Order of two Bloch levels at Z in a tetragonal lattice with space group P4/mnc

A particle in the infinite continuum has H = −∇² + V, with

V = −1.5 C₁ − 1.5 C₂
C₁ = cos x cos z + cos y cos z
C₂ = sin 2x sin y − sin x sin 2y

The coordinates are the phases bᵢ·r of the cell's reciprocal basis, so ∇² = ∂x² + ∂y² + 0.75∂z², with energies in units of ħ²b₁²/2m. Reciprocal vectors G = (h, j, l) have integer entries, and |G|² = h² + j² + 0.75l².

At Bloch vector k = (0, 0, 1/2), sector A is odd under (x, y, z) → (−x, −y, −z) and (−y, x, −z). Sector B is even under (−x + π, y + π, −z + π), and odd under (−y, x, z). Bound their lowest levels, E_A and E_B, and Δ = E_B − E_A.

Bounds are rounded outwards (lower ones down, upper ones up), and each term in a sum's upper bound is rounded up. Percentages, and bounds on Δ for this V, come from the printed numbers.

Term by term V ≥ −(1.5×2 + 1.5×2) = −6, and subdividing the cell proves V ≥ v = −3.01.

Sector A has symmetrized waves of kinetic energy 0.1875, 1.1875, 1.6875, …, of which five are needed.

function | kinetic energy t | mean square
f₁ = sin(z/2) | 0.1875 | 1/2
f₂ = cos x sin(z/2) + cos y sin(z/2) | 1.1875 | 1/2
f₃ = cos x sin(3z/2) + cos y sin(3z/2) | 2.6875 | 1/2
f₄ = cos(2x + y) sin(z/2) + cos(x − 2y) sin(z/2) | 5.1875 | 1/2
f₅ = cos(2x − y) sin(z/2) + cos(x + 2y) sin(z/2) | 5.1875 | 1/2

C₁f₁ = −(1/2) f₂ + (1/2) f₃
C₂f₁ = −(1/2) f₄ + (1/2) f₅
Vf₁ = 0.75 f₂ − 0.75 f₃ + 0.75 f₄ − 0.75 f₅

So f₁ has energy θ = 0.1875, and squared couplings (after normalization) w₂ = 0.75² = 0.5625, w₃ = 0.75² = 0.5625, w₄ = 0.75² = 0.5625 and w₅ = 0.75² = 0.5625. Orthogonal to f₁, H ≥ t + v ≥ 1.1875 − 3.01 = −1.8225. By the Schur complement, any E below −1.8225 with Σ w/(t + v − E) ≤ θ − E is a lower bound. At E = −2.15 the sum is 0.5625/0.3275 + 0.5625/1.8275 + 1.125/4.3275 ≤ 1.718 + 0.308 + 0.260 = 2.286, and θ − E = 2.3375, so E_A ≥ −2.15. Temple's inequality gives nothing from f₁, since −1.8225, the bound on the sector's second level, doesn't exceed θ. V averages 0 in f₂, so f₁ + u f₂ has energy (0.1875 + 1.5 u + 1.1875 u²)/(1 + u²), and u = −0.54 gives E_A ≤ −0.21.

Sector B starts at t = 1.1875, 2.1875, 2.6875, …, of which seven are needed.

function | t | mean square
g₁ = cos x cos(z/2) − cos x sin(z/2) − cos y cos(z/2) + cos y sin(z/2) | 1.1875 | 1
g₂ = sin x sin y cos(z/2) − sin x sin y sin(z/2) | 2.1875 | 1/4
g₃ = cos 2x cos(z/2) + cos 2x sin(z/2) − cos 2y cos(z/2) − cos 2y sin(z/2) | 4.1875 | 1
g₄ = cos 2x cos(3z/2) − cos 2x sin(3z/2) − cos 2y cos(3z/2) + cos 2y sin(3z/2) | 5.6875 | 1
g₅ = sin 2x sin 2y cos(z/2) − sin 2x sin 2y sin(z/2) | 8.1875 | 1/4
g₆ = cos(3x + y) cos(z/2) + cos(3x − y) sin(z/2) − cos(x + 3y) sin(z/2) − cos(x − 3y) cos(z/2) | 10.1875 | 1
g₇ = cos(3x + y) sin(z/2) + cos(3x − y) cos(z/2) − cos(x + 3y) cos(z/2) − cos(x − 3y) sin(z/2) | 10.1875 | 1

C₁g₁ = (1/4) g₃ + (1/4) g₄
C₂g₁ = g₂ − g₅ − (1/4) g₆ + (1/4) g₇
Vg₁ = −1.5 g₂ − 0.375 g₃ − 0.375 g₄ + 1.5 g₅ + 0.375 g₆ − 0.375 g₇

Here θ = 1.1875, and w₂ = 1.5²/4 = 0.5625, w₃ = 0.375² = 0.140625, w₄ = 0.375² = 0.140625, w₅ = 1.5²/4 = 0.5625, w₆ = 0.375² = 0.140625 and w₇ = 0.375² = 0.140625. E must stay below 2.1875 − 3.01 = −0.8225. At E = −1.1 the sum is 0.5625/0.2775 + 0.140625/2.2775 + 0.140625/3.7775 + 0.5625/6.2775 + 0.28125/8.2775 ≤ 2.028 + 0.062 + 0.038 + 0.090 + 0.034 = 2.252, and θ − E = 2.2875, so E_B ≥ −1.1. Temple fails, as −0.8225 ≤ θ. V averages 0 in g₂, so g₁ + u g₂ has energy (1.1875 − 0.75 u + 0.546875 u²)/(1 + 0.25 u²), and u = 1.1 gives E_B ≤ 0.79.

So far −0.89 ≤ Δ ≤ 2.94, which leaves the order open. Now let P project on a sector's n functions of least kinetic energy, listed above or not. Ritz's upper bound ignores the rest. Schur's lower bound keeps the couplings to them, but lowers V to −3.01 among them. Aronszajn's lowers W = V + 3.01 ≥ 0 to WP(PWP)⁻¹PW, and also bounds the second level, which Temple's inequality needs.

sector | n | Ritz (upper) | Schur | Aronszajn | Temple | (upper − best lower)/splitting | time
A | 1 | 0.19 | −2.15 | −1.92 | no bound | 165% | 4 ms
A | 3 | −0.28 | −1.35 | −1.12 | no bound | 66% | 4 ms
A | 7 | −0.57 | −0.82 | −0.78 | −1.42 | 16% | 4 ms
A | 16 | −0.689 | −0.709 | −0.708 | −0.822 | 1.5% | 5 ms
A | 36 | −0.7028 | −0.7039 | −0.7039 | −0.7158 | 0.086% | 7 ms
A | 83 | −0.703668 | −0.703683 | −0.703682 | −0.703974 | 0.0011% | 13 ms
B | 1 | 1.19 | −1.10 | −0.91 | no bound | 164% | 3 ms
B | 3 | 0.79 | 0.32 | 0.41 | no bound | 30% | 3 ms
B | 7 | 0.71 | 0.48 | 0.50 | −0.08 | 16% | 3 ms
B | 18 | 0.609 | 0.561 | 0.563 | 0.364 | 3.6% | 4 ms
B | 42 | 0.5766 | 0.5755 | 0.5755 | 0.5642 | 0.086% | 7 ms
B | 96 | 0.5756816 | 0.5756738 | 0.5756739 | 0.5755210 | 0.00060% | 16 ms

Hence 1.2793419 ≤ Δ ≤ 1.2793636, and A is lower. Among all the levels at this k (uncertified), E_A is shared by bands 1 and 2 and E_B is shared by bands 9 and 10.

First-order perturbation theory gives Δ = 1. Second order gives 0.1875 − 0.5625/1 − 0.5625/2.5 − 1.125/5 ≈ −0.825 for A, which is provably too low, by about 9.5% of |Δ|. For B it gives 1.1875 − 0.5625/1 − 0.140625/3 − 0.140625/4.5 − 0.5625/7 − 0.28125/9 ≈ 0.435, which is provably too low, by about 11% of |Δ|.

With λV in place of V, the two unrounded second-order sums predict Δ ≈ 1 + 0.2603 λ².

λ | predicted | certified Δ
−1 | 1.26 | [1.27, 1.28]
0.25 | 1.02 | [1.01, 1.02]
0.5 | 1.07 | [1.07, 1.08]
1 | 1.26 | [1.27, 1.28]
2 | 2.04 | [1.81, 1.82]
4 | 5.16 | [2.73, 2.74]